Bazley's bounds for two anyons with statistics parameter 1/5 in a trap, with inverse-quartic repulsion

Two anyons in a plane gain the phase exp(iπα), α = 1/5, on exchange, and their wavefunction vanishes at contact. They have H = ½(p₁² + p₂² + r₁² + r₂²) + V in oscillator units, with V = 10/r⁴ at distance r. E is the lowest level with relative angular momentum α and an unexcited centre of mass.

Bounds are rounded outwards (lower ones down, upper ones up). Gaps come from the printed numbers.

Write the state as f(r) times the free r^(1/5) exp(−r²/4). On f, H = 11/5 + K + V, and means ⟨…⟩ have the weight r^(7/5) exp(−r²/2). Here Krᵏ = k rᵏ − k(k + 2/5) rᵏ⁻², so Kr² = −24/5 + 2r². ⟨Krᵏ⟩ = 0 gives ⟨r²⟩ = 12/5, ⟨r⁴⟩ = 264/25, ⟨r⁶⟩ = 8448/125 and ⟨r⁸⟩ = 354816/625.

K has eigenfunctions f₀ = 1 and f₁ = 1 − (5/12)r², at 0 and 2, and ⟨f₁²⟩ = ⟨1 − (5/6)r² + (25/144)r⁴⟩ = 1 − 2 + 11/6 = 5/6. If P projects on the first n, Schwarz's inequality gives Bazley's V ≥ P(PV⁻¹P)⁻¹P. K plus this smaller operator is an n × n matrix with all other levels untouched, so its levels are lower bounds. V⁻¹ = r⁴/10 needs
⟨f₀|r⁴|f₀⟩ = ⟨r⁴⟩ = 264/25
⟨f₀|r⁴|f₁⟩ = ⟨r⁴ − (5/12)r⁶⟩ = 264/25 − 704/25 = −88/5
⟨f₁|r⁴|f₁⟩ = ⟨r⁴ − (5/6)r⁶ + (25/144)r⁸⟩ = 264/25 − 1408/25 + 2464/25 = 264/5.
Normalized, V⁻¹ ≈ [[1.056, −1.928], [−1.928, 6.336]], which is inverted before rounding.
n = 1 gives the level 10/(264/25) ≈ 0.947 < 2, so E − 11/5 ≥ 0.946.
For n = 2, inverting and adding K gives [[2.1307, 0.6483], [0.6483, 2.3551]], with lowest eigenvalue 2.2429 − √(0.1122² + 0.6483²) ≈ 1.585 < 4, so E − 11/5 ≥ 1.584.

Against the weight's r^(7/5), ⟨r⁻⁴⟩ diverges, so first-order theory gives no upper bound. Here are the bounds on E − 11/5, with gaps relative to V's shift of this level, about 1.65.
n | lower | below the final upper bound
1 | 0.946 | 43%
2 | 1.584 | 4.1%
4 | 1.630 | 1.3%
8 | 1.637 | 0.87%
16 | 1.6489 | 0.15%
32 | 1.651344 | 0.0029%
The last step divides the gap by 0.15/0.0029 ≈ 52. Inner projections and Rayleigh–Ritz on 24 powers of r, odd ones included and the trial ones starting at r (0.23 s), give 1.65139193 ≤ E − 11/5 ≤ 1.65139241. Altogether 3.85139193 ≤ E ≤ 3.85139241.